The second electron miniband of an InGaAs-based superlattice with ten layers in 35.8 nm

At zero in-plane momentum, an electron's envelope u(z) has H = −(d/dz) p (d/dz) + V, with p = (38.1/m) meV nm² for a relative mass m. These model layers repeat without end:

layer | material | d (nm) | V (meV) | m
1 | In0.52Al0.48As | 2 | 520 | 0.075
2 | In0.53Ga0.47As | 6 | 0 | 0.043
3 | In0.52Al0.48As | 0.8 | 520 | 0.075
4 | In0.53Ga0.47As | 6 | 0 | 0.043
5 | In0.52Al0.48As | 1 | 520 | 0.075
6 | In0.53Ga0.47As | 4 | 0 | 0.043
7 | In0.52Al0.48As | 2.5 | 520 | 0.075
8 | In0.53Ga0.47As | 6 | 0 | 0.043
9 | In0.52Al0.48As | 1.5 | 520 | 0.075
10 | In0.53Ga0.47As | 6 | 0 | 0.043

Enclose miniband 2 for all Bloch vectors, in meV.

All bounds are rounded outwards (lower ones down, upper ones up). Widths, gaps and percentages come from the printed bounds.

A free (Neumann) cut lets u jump, so it can only lower the levels. A hard (Dirichlet) one forces u = 0, and can only raise them. Neither leaves any dependence on the Bloch vector. Cutting all ten interfaces leaves boxes with levels V + p(jπ/d)², from j = 0 if free and j = 1 if hard. Here p ≈ 508, 886, 508, 886, 508, 886, 508, 886, 508, 886 and pπ²/d² ≈ 1253, 243, 7834, 243, 5014, 547, 802, 243, 2228, 243. Rounded outwards, the free levels start 0, 0, 0 and the hard ones 243, 243, 243.

Cutting through the middles of layers 1, 3, 5, 7 and 9 leaves five wells.

between layers | lowest free levels ≥ | lowest hard levels ≤
1 and 3 | 63.9, 320.4 | 138.7
3 and 5 | 53.2, 302.3 | 157.7
5 and 7 | 110.8 | 228.3
7 and 9 | 79.3 | 120.7, 498.3
9 and 1 | 76.4 | 124.9, 515.3

Sorted, these put miniband 2 in [63.9, 124.9] and miniband 3 above 76.4, which doesn't separate them.

Each level is certified by a count. A layer's solution with end values u and w gives ⟨H − E⟩ = a(u² + w²) − 2buw, where q = √(|E − V|/p), a = pq cot qd and b = pq/sin qd (hyperbolic if E < V). Adding these forms gives an exact Schur complement, a cyclic matrix in which neighbouring interfaces couple by −b (the last by +b if u is antiperiodic). So the levels below E number Σ ⌊qd/π⌋, over layers with E > V, plus that matrix's negative pivots (Wittrick–Williams).

By Floquet theory the bottom of miniband 2 is the second antiperiodic level. At E = 82.8, with p and q unrounded in the later columns:

layer | E − V | q | qd | a | b
1 | −437.2 | 0.9277 | 1.855 | 494.90 | 151.10
2 | 82.8 | 0.3057 | 1.834 | −73.03 | 280.53
3 | −437.2 | 0.9277 | 0.742 | 747.52 | 580.25
4 | 82.8 | 0.3057 | 1.834 | −73.03 | 280.53
5 | −437.2 | 0.9277 | 0.928 | 646.00 | 441.84
6 | 82.8 | 0.3057 | 1.223 | 98.26 | 288.13
7 | −437.2 | 0.9277 | 2.319 | 480.48 | 93.60
8 | 82.8 | 0.3057 | 1.834 | −73.03 | 280.53
9 | −437.2 | 0.9277 | 1.392 | 533.41 | 249.85
10 | 82.8 | 0.3057 | 1.834 | −73.03 | 280.53

From the interface before layer 1, the diagonal is 421.87, 421.87, 674.49, 674.49, 572.97, 744.26, 578.74, 407.45, 460.38, 460.38 and the corner entry 280.53. These rounded entries have pivots 422, 368, 460, −56.7, 1962, 645, 450, 388, 258, 1.7, of the same signs as the exact ones, so the count is 0 + 1 = 1 and the bottom is above 82.8.

The top of miniband 2 is the second periodic level. At E = 84.3:

layer | E − V | q | qd | a | b
1 | −435.7 | 0.9261 | 1.852 | 494.21 | 151.35
2 | 84.3 | 0.3085 | 1.851 | −78.56 | 284.37
3 | −435.7 | 0.9261 | 0.741 | 747.15 | 580.42
4 | 84.3 | 0.3085 | 1.851 | −78.56 | 284.37
5 | −435.7 | 0.9261 | 0.926 | 645.55 | 442.05
6 | 84.3 | 0.3085 | 1.234 | 95.75 | 289.59
7 | −435.7 | 0.9261 | 2.315 | 479.73 | 93.82
8 | 84.3 | 0.3085 | 1.851 | −78.56 | 284.37
9 | −435.7 | 0.9261 | 1.389 | 532.81 | 250.10
10 | 84.3 | 0.3085 | 1.851 | −78.56 | 284.37

From the interface before layer 1, the diagonal is 415.65, 415.65, 668.59, 668.59, 566.99, 741.30, 575.48, 401.17, 454.25, 454.25 and the corner entry −284.37. These rounded entries have pivots 416, 361, 444, −89.7, 1469, 608, 438, 381, 242, −1.4, of the same signs as the exact ones, so the count is 0 + 2 = 2 and the top is below 84.3.

Bisecting on the same count gives the levels for each choice of cut:

cut at | bottom ≥ | top ≤ | excess over the last row's width | time
every interface | 0 | 243 | 1.8×10⁴% | –
every barrier | 63.9 | 124.9 | 4353% | 0.6 s
middle of layer 1 only | 79.39 | 86.84 | 444% | 0.2 s on average
middle of layer 2 only | 79.82 | 84.78 | 262% | –
middle of layer 3 only | 68.1 | 102.7 | 2426% | –
middle of layer 4 only | 78.0 | 93.8 | 1053% | –
middle of layer 5 only | 82.82 | 85.30 | 81% | –
middle of layer 6 only | 82.85 | 84.29 | 5.1% | –
middle of layer 7 only | 81.27 | 85.77 | 228% | –
middle of layer 8 only | 78.7 | 94.9 | 1082% | –
middle of layer 9 only | 82.8 | 104.6 | 1491% | –
middle of layer 10 only | 78.4 | 96.3 | 1207% | –
no cut | 82.87 | 84.24 | – | 0.1 s

The free cut in layer 3 loses about 15 at the bottom. Adding γu² just after it and subtracting γu² just before it changes nothing in the uncut crystal, but makes the bound 81.80 at γ = 330, 82.87 at γ = 660 and 82.79 at γ = 1300 meV nm. These γ are chosen from the uncut crystal's edge state, as about half, once and twice its p(du/dz)/u ≈ 663 there.

With no cut, the bottom is also at most 82.88 and the top at least 84.23, so the width lies in [1.35, 1.37]. Miniband 1 ends in [66.13, 66.14], so the gap below lies in [16.73, 16.75]. Miniband 3 starts in [105.19, 105.20], so the gap above lies in [20.95, 20.97].